N-representability conditions along a potential curve: starting from 8 electrons in 6 orbitals of Sc(SH)₂⁺ with its S4–H5 bond stretched to 1.60 Å

We compare three geometries.
A. Sc(SH)₂⁺, linear at the metal, with its S4–H5 bond stretched from 1.34 to 1.60 Å. It lies in the xy plane.
B. Sc(SH)₂⁺, linear at the metal, with its S4–H5 bond stretched from 1.34 to 2.35 Å. It lies in the xy plane.
C. Sc(SH)₂⁺, linear at the metal, with its S4–H5 bond stretched from 1.34 to 3.50 Å. It lies in the xy plane.

We keep 8 electrons in 6 atom-centred combinations of RHF/def2-SVP orbitals, and freeze the other 46. They are 1 = sp(S4), 2 = pz(S2), 3 = pz(S4), 4 = sp(S4→H5), 5 = s(H5), 6 = dyz(Sc). At B, 4 = p(S4→H5). At C, 4 = p(S4→H5).

H = Σ h_pq E_pq + ½ Σ (pq|rs)(E_pq E_rs − δ_qr E_ps), where E_pq = a_p†a_q + b_p†b_q, and a and b annihilate up and down electrons. Our bounds are for this finite model, defined by these rounded integrals, with h_pq = h_qp, (pq|rs) = (qp|rs) = (rs|pq) and all others zero. Repulsion integrals under 2 were replaced by their mean field. All energies are in millihartree. H leaves out the nuclear repulsion and the frozen electrons' energy, which change with the geometry, so only the gaps can be compared between geometries. Each integral is given at A/B/C.
h11 = −3066/−3040/−2979, h22 = −1669/−1663/−1651, h33 = −2733/−2654/−2590, h44 = −2935/−2710/−2574, h55 = −2347/−1941/−1562, h66 = −1943/−1919/−1894, h14 = −187/−103/−39, h15 = −78/−28/−8, h23 = 11/9/9, h26 = −21/−23/−24, h36 = 69/69/68, h45 = −219/−40/11
(11|11) = 569/576/577, (11|22) = 109/107/107, (11|33) = 434/440/439, (11|44) = 452/439/423, (11|55) = 272/215/155, (11|66) = 198/194/192, (22|22) = 452/452/451, (22|33) = 121/121/121, (22|44) = 116/118/121, (22|55) = 105/99/88, (22|66) = 231/231/231, (33|33) = 452/455/454, (33|44) = 432/406/393, (33|55) = 280/211/150, (33|66) = 231/231/231, (44|44) = 549/465/428, (44|55) = 373/257/169, (44|66) = 220/224/231, (55|55) = 743/650/610, (55|66) = 174/152/125, (66|66) = 555/555/555
(13|13) = 67/71/71, (14|14) = 63/70/66, (15|15) = 5/2/0, (26|26) = 6/6/6, (34|34) = 34/26/23, (35|35) = 2/0/0, (36|36) = 6/6/6, (45|45) = 12/6/4
(11|14) = 7/3/0, (11|15) = 13/3/0, (11|23) = −7/−7/−7, (11|26) = −8/−8/−8, (11|45) = −16/−18/−15, (22|14) = −4/−3/0, (22|23) = −5/−5/−5, (22|26) = 9/9/9, (22|36) = 10/10/10, (22|45) = 0/2/4, (33|14) = 16/7/2, (33|15) = 5/0/0, (33|23) = −5/−5/−5, (33|26) = −10/−10/−10, (33|36) = −9/−9/−9, (33|45) = −5/−10/−8, (44|14) = 52/28/10, (44|15) = 2/0/0, (44|23) = −5/−4/−4, (44|26) = −10/−10/−10, (44|36) = −6/−7/−7, (44|45) = 9/−8/−8, (55|14) = 48/36/18, (55|15) = −23/−8/−3, (55|23) = −2/0/0, (55|26) = −6/−4/−3, (55|36) = −5/−3/−2, (55|45) = 13/−13/−25, (66|14) = −12/−9/−4, (66|23) = 3/3/3, (66|26) = −20/−20/−20, (66|36) = 20/20/20, (66|45) = 2/5/10
(12|13) = −3/−3/−3, (13|16) = 4/4/5, (13|34) = 18/8/3, (13|46) = 2/0/0, (14|15) = −10/−8/−6, (14|36) = 2/0/0, (14|45) = 10/5/0, (16|34) = 2/0/0

We want one set of conditions that bounds the energy E of the lowest singlet well at all three geometries. Which are needed where? The variational 2-RDM (two-electron reduced density matrix) lower bound, or bootstrap, is a semidefinite program. Its unknowns are the one- and two-body moments (expectation values), and it minimizes ⟨H⟩ under conditions that the true state meets. The moments that it finds, the minimizer, need not be those of any state. They can be taken real, and averaged over spin rotations and the changes of orbitals' signs that leave H unchanged. We start with the sum rules ⟨N⟩ = 8, ⟨E_pq N⟩ = 8⟨E_pq⟩ and ⟨S²⟩ = 0, and with ⟨O†O⟩ ≥ 0 for every O that removes two electrons (the P condition), adds two (Q) or moves one (G). At each step we try further conditions, going on to larger ones, up to a limit, if none gains much. We shortlist them by their results, and from that list keep the cheapest that lowers the largest gap at least nine tenths as much as the best.

For orbital 1, say, α1 = a1†a1, β1 = b1†b1, α1′ = 1 − α1, n1 = E11, m1 = 2 − n1, q1 = n1 − 1, S1 is its spin, and z1 and s1 project on zero and single occupation. Numbers are computed in floating point unless they are called proved. Proved bounds are rounded outwards. Unproved energies and gains can be off by 1 in their last digit, as we round them so that they add up. Working uses the printed numbers, an expectation value given without working uses the unrounded moments, and a 0 may be a small number rounded.

The upper bounds come from trial states. Their main configurations are given as the number of electrons in each orbital, with their weights rounded down.
At A, the lowest singlet eigenvector is at −13115.288, with 222110 32.9%, 212111 13.7%, 221111 13.5%, 222200 12.9%, 222020 6.6%, 221201 6.5%.
At B, the lowest singlet eigenvector is at −12421.839, with 222110 42.8%, 212111 17.9%, 221111 16.4%, 222200 7.3%, 221201 3.8%, 222020 3.3%.
At C, the lowest singlet eigenvector is at −11952.307, with 222110 52.3%, 212111 23.0%, 221111 18.2%, 211112 1.9%, 222200 1.1%, 222020 0.94%.

Step 1. P, Q and G leave gaps of 0.865, 1.880 and 2.717.

We look at A. We show a few of the moments, rounded, in units of 10⁻⁵. We mostly pick ones that differ a lot from the trial state's, or that a test below depends on.
moment | meaning | trial state | minimizer
s6 | dyz(Sc) singly occupied | 44127 | 44595
m2q6 | holes in pz(S2) times excess electrons in dyz(Sc) | 3190 | 3361
S3·S4 | spin correlation of pz(S4) and sp(S4→H5) | 547 | 1043
S4·S6 | spin correlation of sp(S4→H5) and dyz(Sc) | −528 | −1179
S5·S6 | spin correlation of s(H5) and dyz(Sc) | 497 | 1073
E63 | an electron from pz(S4) to dyz(Sc) | −60180 | −60365
E43² | a pair from pz(S4) to sp(S4→H5) | −762 | −1405
Against the trial state, the minimizer changes the terms of H that move no electrons by −0.94. Among the others, it saves most on moving an electron from pz(S4) to dyz(Sc) (−0.23), then a pair from pz(S4) to sp(S4→H5) (−0.22), then a pair from sp(S4) to sp(S4→H5) (−0.08).

To find the numbered tests, we scan thousands of simple inequalities at the minimizer, and pick a few that it breaks, favouring short ones with a large estimated gain.

(1) An odd number of electrons in pz(S2) and pz(S4) leaves a net spin. With Y = m2 + m3 − 2 q6 − 1 and T = S2 + S3, Y + 2Tz is odd, so its square is at least 1, and averaging over rotations gives 3Y² + 4T² ≥ 3.
⟨Y²⟩ = ⟨5 − m2 − m3 + 4 q6 + 2 z2 + 2 z3 − 4 s6 + 2 m2m3 − 4 m2q6 − 4 m3q6⟩ = 500000 − 25165 − 26101 + 4(−48860) + 2(477) + 2(562) − 4(44595) + 2(2523) − 4(3361) − 4(3337) = 55246
⟨T²⟩ = ⟨¾ s2 + ¾ s3 + 2 S2·S3⟩ = ¾(24212) + ¾(24978) + 2(−1746) = 33400.5
⟨3Y² + 4T² − 3⟩ = 3(55246) + 4(33400.5) − 300000 = −660, which is impossible. The trial state gives 386. Mixing in 660/1046 ≈ 63% of the trial state would repair it, so alone it can close at most that much of the gap.

We look at B. The unit is now 10⁻⁴.
moment | meaning | trial state | minimizer
s6 | dyz(Sc) singly occupied | 4322 | 4478
m2q6 | holes in pz(S2) times excess electrons in dyz(Sc) | 310 | 365
S2·S5 | spin correlation of pz(S2) and s(H5) | 14 | −25
S3·S6 | spin correlation of pz(S4) and dyz(Sc) | −1570 | −1684
E63 | an electron from pz(S4) to dyz(Sc) | −5856 | −5921
Against the trial state, the minimizer changes the terms of H that move no electrons by −2.39. Among the others, it saves most on moving an electron from pz(S4) to dyz(Sc) (−0.66), then a pair from pz(S4) to p(S4→H5) (−0.21).

Erdahl's T1 condition is ⟨O†O + OO†⟩ ≥ 0 for any sum O of products of three annihilators. The three-body terms cancel.
(2) This tests the amplitude for moving an electron from pz(S4) to dyz(Sc) with the T1 operators u = a2a6b6, v = a2a3b6 and w = b2a3a6, writing (u,v) for ⟨u†v + vu†⟩.
(u,u) = ⟨α2α6β6 + α2′α6′β6′⟩ = ⟨½ + ½ q6 − ½ s6 − ½ m2q6⟩ = 129
(v,v) = ⟨α2α3β6 + α2′α3′β6′⟩ = ⟨½ − ¼ m2 − ¼ m3 + ½ q6 + ¼ m2m3 − ¼ m2q6 − ¼ m3q6 + ⅓ S2·S3 − ⅓ S2·S6 − ⅓ S3·S6⟩ = 2224
(w,w) = ⟨β2α3α6 + β2′α3′α6′⟩ = ⟨½ − ¼ m2 − ¼ m3 + ½ q6 + ¼ m2m3 − ¼ m2q6 − ¼ m3q6 − ⅓ S2·S3 − ⅓ S2·S6 + ⅓ S3·S6⟩ = 1223
(u,v) = ⟨−a6†a3α2′ + a6†a3β6⟩ = ⟨½ E63n6 − ⅙ E63m2 − ⅙ E62E23⟩ = −565
(u,w) = ⟨a2†b6†b2a3⟩ = ⟨−⅙ E63m2 + ⅓ E62E23⟩ = 356
(v,w) = ⟨−a2†b6†b2a6⟩ = ⟨⅔ S2·S6⟩ = −1100
For O = 10u + 2v − w, (O,O) = 100(129) + 4(2224) + 1223 + 40(−565) − 20(356) − 4(−1100) = −2301, which is impossible. The trial state gives 289.

We look at C.
moment | meaning | trial state | minimizer
q4 | excess electrons in p(S4→H5) | 37 | 281
s6 | dyz(Sc) singly occupied | 4257 | 4540
m2q6 | holes in pz(S2) times excess electrons in dyz(Sc) | 314 | 393
S2·S5 | spin correlation of pz(S2) and s(H5) | 21 | −114
E54 | an electron from p(S4→H5) to s(H5) | 3497 | 3447
Against the trial state, the minimizer changes the terms of H that move no electrons by −2.19. Among the others, it saves most on moving an electron from p(S4→H5) to s(H5) (−1.02), then an electron from pz(S4) to dyz(Sc) (−0.57).

(3) This tests the amplitude for moving an electron from pz(S2) to dyz(Sc) with the T1 operators u = a2a6b6, v = a2b2a6 and w = a3b3a6.
(u,u) = ⟨α2α6β6 + α2′α6′β6′⟩ = ⟨½ + ½ q6 − ½ s6 − ½ m2q6⟩ = 98
(v,v) = ⟨α2β2α6 + α2′β2′α6′⟩ = ⟨½ − ½ m2 + ½ q6 + z2 − ½ m2q6⟩ = 1025
(w,w) = ⟨α3β3α6 + α3′β3′α6′⟩ = ⟨½ − ½ m3 + ½ q6 + z3 − ½ m3q6⟩ = 1209
(u,v) = ⟨b6†b2α2′ − b6†b2α6⟩ = ⟨−½ E62n6 + ½ E62m2⟩ = −354
(u,w) = ⟨−a2†b6†b3a3⟩ = ⟨−½ E23E63⟩ = 152
(v,w) = ⟨a3†b3†b2a2⟩ = ⟨½ E32²⟩ = 29
For O = 6u + 2v − w, (O,O) = 36(98) + 4(1025) + 1209 + 24(−354) − 12(152) − 4(29) = −1599, which is impossible. The trial state gives 62.

(4) X = m2 − q6, or 3 less the electrons in pz(S2) and dyz(Sc), takes integer values, so X² ≥ X.
⟨X⟩ = ⟨m2 − q6⟩ = 2778 − (−4871) = 7649
⟨X²⟩ = ⟨1 + m2 + 2 z2 − s6 − 2 m2q6⟩ = 10000 + 2778 + 2(46) − 4540 − 2(393) = 7544
⟨½X(X − 1)⟩ = ½(7544) − ½(7649) = −52.5, which is impossible. The trial state gives 40. So alone it can close at most 52.5/92.5 ≈ 57% of the gap.

T2 is like T1, but for products of a creator followed by two annihilators. T2′ extends T2 by letting each of its two squares add its own single annihilators, on any of the same orbitals, to O. Braces limit O to some orbitals. Three sets in braces give the orbitals for each of O's three factors. Doublet or quartet limits O to that spin. We can ask that a few orbitals have a positive reduced density matrix, with only the electron numbers and spins that the other orbitals can complete. Its higher moments are new unknowns, shared with any other condition on those orbitals.
A condition's cost is its number of Lagrange multipliers: one for an equation or inequality, and r(r + 1)/2 for each spin block with r rows, which makes 2034 for P, Q and G. Its gain is the rise in the bound when we add it and solve again.
To search for good orbitals for a type of condition, we estimate the gains of many choices at one geometry, solve with up to three of the most promising, and list the best at that geometry. Other candidates may just take the orbitals of a numbered test. In all we solve with 20 conditions, and list 11.
condition | cost | gain at A | gain at B | gain at C | largest gap
(1) alone | 1 | 0.023 | 0.000 | 0.000 | 2.717
(2) alone | 1 | 0.030 | 0.427 | 0.589 | 2.128
(4) alone | 1 | 0.000 | 0.007 | 0.287 | 2.430
density matrix of {2,6} | 15 | 0.000 | 0.007 | 0.287 | 2.430
T1 on {2,3,6} | 37 | 0.119 | 0.622 | 1.054 | 1.663
T2′ on {3}†{2}{3,6} | 58 | 0.019 | 0.117 | 0.127 | 2.590
quartet T2 on {2,3,4,5}†{2,6}{3,6} | 78 | 0.042 | 0.292 | 0.594 | 2.123
density matrix of {2,3,6} | 91 | 0.147 | 0.717 | 1.218 | 1.499
(3) for every choice of orbitals | 120 | 0.007 | 0.265 | 0.790 | 1.927
quartet T2 on {2,3,5,6} | 300 | 0.146 | 0.452 | 0.668 | 2.049
quartet T2 on {2,3,4,6}†{2,5,6}{3,5,6} | 300 | 0.133 | 0.463 | 0.664 | 2.053
We keep the density matrix of {2,3,6}, and the gaps become 0.718, 1.163 and 1.499.

Step 2. The largest gap is at C.
moment | meaning | trial state | minimizer
m3q5 | holes in pz(S4) times excess electrons in s(H5) | −16 | −47
S4·S6 | spin correlation of p(S4→H5) and dyz(Sc) | −152 | −246
S5·S6 | spin correlation of s(H5) and dyz(Sc) | 136 | 224
E54 | an electron from p(S4→H5) to s(H5) | 3497 | 3486
E53E34 | electrons from pz(S4) to s(H5) and from p(S4→H5) to pz(S4) | 310 | 166

(5) This tests the amplitude for moving an electron from p(S4→H5) to s(H5) with the T2 operators u = E35a5, v = E34a5 and w = E64a5.
(u,u) = ⟨½ − ½ q5 − ½ s5 + ½ m3q5⟩ = 145
(v,v) = ⟨½ − ½ q4 − ½ q5 + ½ m3q4 + ½ m3q5 + ½ q4q5 − 2 S3·S4⟩ = 4425
(w,w) = ⟨½ + ½ q4q5 − ½ q4q6 − ½ q5q6 − 2 S4·S6⟩ = 5342
(u,v) = ⟨−½ E54 + ½ E54n5 + ½ E53E34⟩ = −796
(u,w) = ⟨½ E53E64⟩ = 402
(v,w) = ⟨½ E63 − ½ E63q5 + E43E64⟩ = −455
For O = 18u + 3v − w, (O,O) = 324(145) + 9(4425) + 5342 + 108(−796) − 36(402) − 6(−455) = −5563, which is impossible. The trial state gives 3430.

We solve with 15 conditions, and list 7.
condition | cost | gain at A | gain at B | gain at C | largest gap
(5) with any coefficients | 6 | 0.000 | 0.000 | 0.129 | 1.370
T2 on {1,5} | 39 | 0.004 | 0.006 | 0.001 | 1.498
density matrix of {3,4,5} | 91 | 0.178 | 0.310 | 0.606 | 0.893
T2′ on {2,3,6}†{5}{4,5} | 196 | 0.032 | 0.123 | 0.350 | 1.149
quartet T2 on {4,5}†{2,4,5,6}{3,4,5,6} | 210 | 0.029 | 0.070 | 0.193 | 1.306
T1 on {4,5}{5,6}{2,3,4,6} | 281 | 0.008 | 0.069 | 0.230 | 1.269
quartet T2 on {1,3,4,6}†{1,5,6}{4,5,6} | 300 | 0.153 | 0.083 | 0.017 | 1.482
We keep the density matrix of {3,4,5}, and the gaps become 0.540, 0.853 and 0.893.

Step 3. The largest gap is at C.
moment | meaning | trial state | minimizer
q4 | excess electrons in p(S4→H5) | 37 | 134
m2q5 | holes in pz(S2) times excess electrons in s(H5) | 13 | 88
S2·S4 | spin correlation of pz(S2) and p(S4→H5) | −22 | −88
S3·S5 | spin correlation of pz(S4) and s(H5) | −175 | −233
E54 | an electron from p(S4→H5) to s(H5) | 3497 | 3496

(6) This tests the amplitude for moving an electron from p(S4→H5) to s(H5) with the T1 operators u = a2a5b5, v = a5b5a6 and w = a2a4b5.
(u,u) = ⟨α2α5β5 + α2′α5′β5′⟩ = ⟨½ + ½ q5 − ½ s5 − ½ m2q5⟩ = 110
(v,v) = ⟨α5β5α6 + α5′β5′α6′⟩ = ⟨½ − ½ s5 + ½ q5q6⟩ = 215
(w,w) = ⟨α2α4β5 + α2′α4′β5′⟩ = ⟨¼ + ¼ q4 + ¼ q5 − ¼ m2q4 − ¼ m2q5 + ¼ q4q5 + ⅓ S2·S4 − ⅓ S2·S5 − ⅓ S4·S5⟩ = 4754
(u,v) = ⟨−a6†a2 + a6†a2α5 + a6†a2β5⟩ = ⟨½ E62q5⟩ = −8
(u,w) = ⟨−a5†a4α2′ + a5†a4β5⟩ = ⟨½ E54n5 − ⅙ E54m2 − ⅙ E52E24⟩ = 660
(v,w) = ⟨−a5†a6†a4a2⟩ = ⟨−⅙ E52E64 + ⅙ E62E54⟩ = 641
For O = 5u + 3v − w, (O,O) = 25(110) + 9(215) + 4754 + 30(−8) − 10(660) − 6(641) = −1247, which is impossible. The trial state gives 606.

(7) An odd number of electrons in pz(S2), pz(S4), s(H5) and dyz(Sc) leaves a net spin. With Y = m2 + m3 + q5 − q6 − 1 and T = S2 + S3 + S5 + S6, Y + 2Tz is odd, so 3Y² + 4T² ≥ 3.
⟨Y²⟩ = ⟨3 − m2 − m3 − 2 q5 + 2 q6 + 2 z2 + 2 z3 − s5 − s6 + 2 m2m3 + 2 m2q5 − 2 m2q6 + 2 m3q5 − 2 m3q6 − 2 q5q6⟩ = 410
⟨T²⟩ = ⟨¾ s2 + ¾ s3 + ¾ s5 + ¾ s6 + 2 S2·S3 + 2 S2·S5 + 2 S2·S6 + 2 S3·S5 + 2 S3·S6 + 2 S5·S6⟩ = 7181
⟨3Y² + 4T² − 3⟩ = 3(410) + 4(7181) − 30000 = −46, which is impossible. The trial state gives 5.9.

We solve with 13 conditions, and list 7.
condition | cost | gain at A | gain at B | gain at C | largest gap
(7) alone | 1 | 0.000 | 0.000 | 0.014 | 0.879
T2 on {1,5} | 39 | 0.000 | 0.000 | 0.001 | 0.892
density matrix of {1,4,5} | 91 | 0.083 | 0.238 | 0.101 | 0.792
T1 on {4,5}{5,6}{1,2,4} | 218 | 0.002 | 0.014 | 0.238 | 0.839
T1 on {1,3,4,5} | 220 | 0.126 | 0.109 | 0.066 | 0.827
T1 on {2,4,5,6} | 220 | 0.001 | 0.011 | 0.244 | 0.842
T2′ on {2,4,5}†{5}{2,6} | 231 | 0.001 | 0.004 | 0.157 | 0.849
We keep the density matrix of {1,4,5}, and the gaps become 0.457, 0.615 and 0.792.

Step 4. The largest gap is at C.
moment | meaning | trial state | minimizer
q5 | excess electrons in s(H5) | −18 | −36
m2q5 | holes in pz(S2) times excess electrons in s(H5) | 13 | 98
S2·S4 | spin correlation of pz(S2) and p(S4→H5) | −22 | −95
S2·S5 | spin correlation of pz(S2) and s(H5) | 21 | 76
E54 | an electron from p(S4→H5) to s(H5) | 3497 | 3500

(8) This tests the amplitude for moving an electron from p(S4→H5) to s(H5) with the T1 operators u = a2a5b5, v = a2a4b5 and w = b4a5a6.
(u,u) = ⟨α2α5β5 + α2′α5′β5′⟩ = ⟨½ + ½ q5 − ½ s5 − ½ m2q5⟩ = 110
(v,v) = ⟨α2α4β5 + α2′α4′β5′⟩ = ⟨¼ + ¼ q4 + ¼ q5 − ¼ m2q4 − ¼ m2q5 + ¼ q4q5 + ⅓ S2·S4 − ⅓ S2·S5 − ⅓ S4·S5⟩ = 4751
(w,w) = ⟨β4α5α6 + β4′α5′α6′⟩ = ⟨¼ + ¼ q4q5 + ¼ q4q6 + ¼ q5q6 − ⅓ S4·S5 − ⅓ S4·S6 + ⅓ S5·S6⟩ = 4849
(u,v) = ⟨−a5†a4α2′ + a5†a4β5⟩ = ⟨½ E54n5 − ⅙ E54m2 − ⅙ E52E24⟩ = 661
(u,w) = ⟨−a6†b4†b5a2⟩ = ⟨−⅙ E42E65 − ⅓ E62E45⟩ = −441
(v,w) = 0
For O = 20u − 3v + 2w, (O,O) = 400(110) + 9(4751) + 4(4849) − 120(661) + 80(−441) − 12(0) = −8445, which is impossible. The trial state gives 7624.

We solve with 15 conditions, and list 6.
condition | cost | gain at A | gain at B | gain at C | largest gap
T1 on {5}{2,6}{4,5} | 24 | 0.000 | 0.000 | 0.241 | 0.615
T1 on {2,4,5} | 37 | 0.000 | 0.000 | 0.001 | 0.791
T2 on {1,2} | 39 | 0.000 | 0.000 | 0.000 | 0.792
density matrix of {2,5,6} | 91 | 0.034 | 0.031 | 0.086 | 0.706
T1 on {5}{2,4,5}{1,4,5,6} | 135 | 0.003 | 0.024 | 0.264 | 0.591
quartet T2 on {2,3,4,6}†{2,4,5}{3,4,5} | 300 | 0.039 | 0.058 | 0.130 | 0.662
We keep T1 on {5}{2,4,5}{1,4,5,6}, and the gaps become 0.454, 0.591 and 0.528.

Step 5. The largest gap is at B.
moment | meaning | trial state | minimizer
m2q4 | holes in pz(S2) times excess electrons in p(S4→H5) | 136 | 74
m2q5 | holes in pz(S2) times excess electrons in s(H5) | −122 | −48
S2·S4 | spin correlation of pz(S2) and p(S4→H5) | −14 | −31
E63 | an electron from pz(S4) to dyz(Sc) | −5856 | −5867
E43² | a pair from pz(S4) to p(S4→H5) | −36 | −82

We solve with 29 conditions, and list 12.
condition | cost | gain at A | gain at B | gain at C | largest gap
T2 on {1,2} | 39 | 0.000 | 0.000 | 0.000 | 0.591
quartet T2 on {4,5}†{2,5,6}{3,5,6} | 78 | 0.000 | 0.005 | 0.026 | 0.586
density matrix of {3,4,6} | 91 | 0.049 | 0.068 | 0.053 | 0.523
T1 on {1,2,3,6} | 220 | 0.023 | 0.022 | 0.016 | 0.569
T1 on {2,3}{3,6}{1,4,5} | 276 | 0.000 | 0.003 | 0.023 | 0.588
quartet T2 on {2,3,4,6}†{2,4,5}{3,4,5} | 300 | 0.036 | 0.048 | 0.071 | 0.543
T2 on {2,3,6}†{4,5}{1,4,5} | 345 | 0.050 | 0.060 | 0.033 | 0.531
density matrix of {2,4,5,6} | 507 | 0.122 | 0.218 | 0.295 | 0.373
T1 on {1,2,4,5}{1,3,4,5}{1,3,4,5} | 721 | 0.061 | 0.031 | 0.022 | 0.560
T1 on {1,2,3,4,5} | 875 | 0.062 | 0.032 | 0.022 | 0.559
density matrices of {2,3,5,6} and {2,4,5,6} | 1014 | 0.249 | 0.446 | 0.442 | 0.205
quartet T2 on {2,3,4,5,6} | 1275 | 0.087 | 0.178 | 0.223 | 0.413
We keep the density matrices of {2,3,5,6} and {2,4,5,6}, and the gaps become 0.205, 0.145 and 0.086.

The non-parallelity error, the largest gap less the smallest, has gone from 1.852 to 0.119. For comparison, P, Q and G would leave 0.375, 0.732 and 1.134 with all of T1 at a cost of 2695, or 0.009, 0.053 and 0.194 with all of T2′ at a cost of 30201.

For the conditions that we kept, the Lagrange multipliers write H as a constant plus terms with nonnegative expectation values (a sum-of-squares certificate, too long to print). Rounding them and the trial states, checking in exact arithmetic and rounding the result outwards proves −13115.494 ≤ E(A) ≤ −13115.287, −12421.984 ≤ E(B) ≤ −12421.838 and −11952.394 ≤ E(C) ≤ −11952.307.
Evaluating the certificate in the trial state shows where the remaining gap at A is, rounded so as to add up: 0.014 in P, 0.055 in Q, 0.074 in G, 0.007 in the density matrix of {3,4,5}, 0.017 in the density matrix of {1,4,5} and 0.038 in the density matrices of {2,3,5,6} and {2,4,5,6}. The other conditions have under 0.001 each.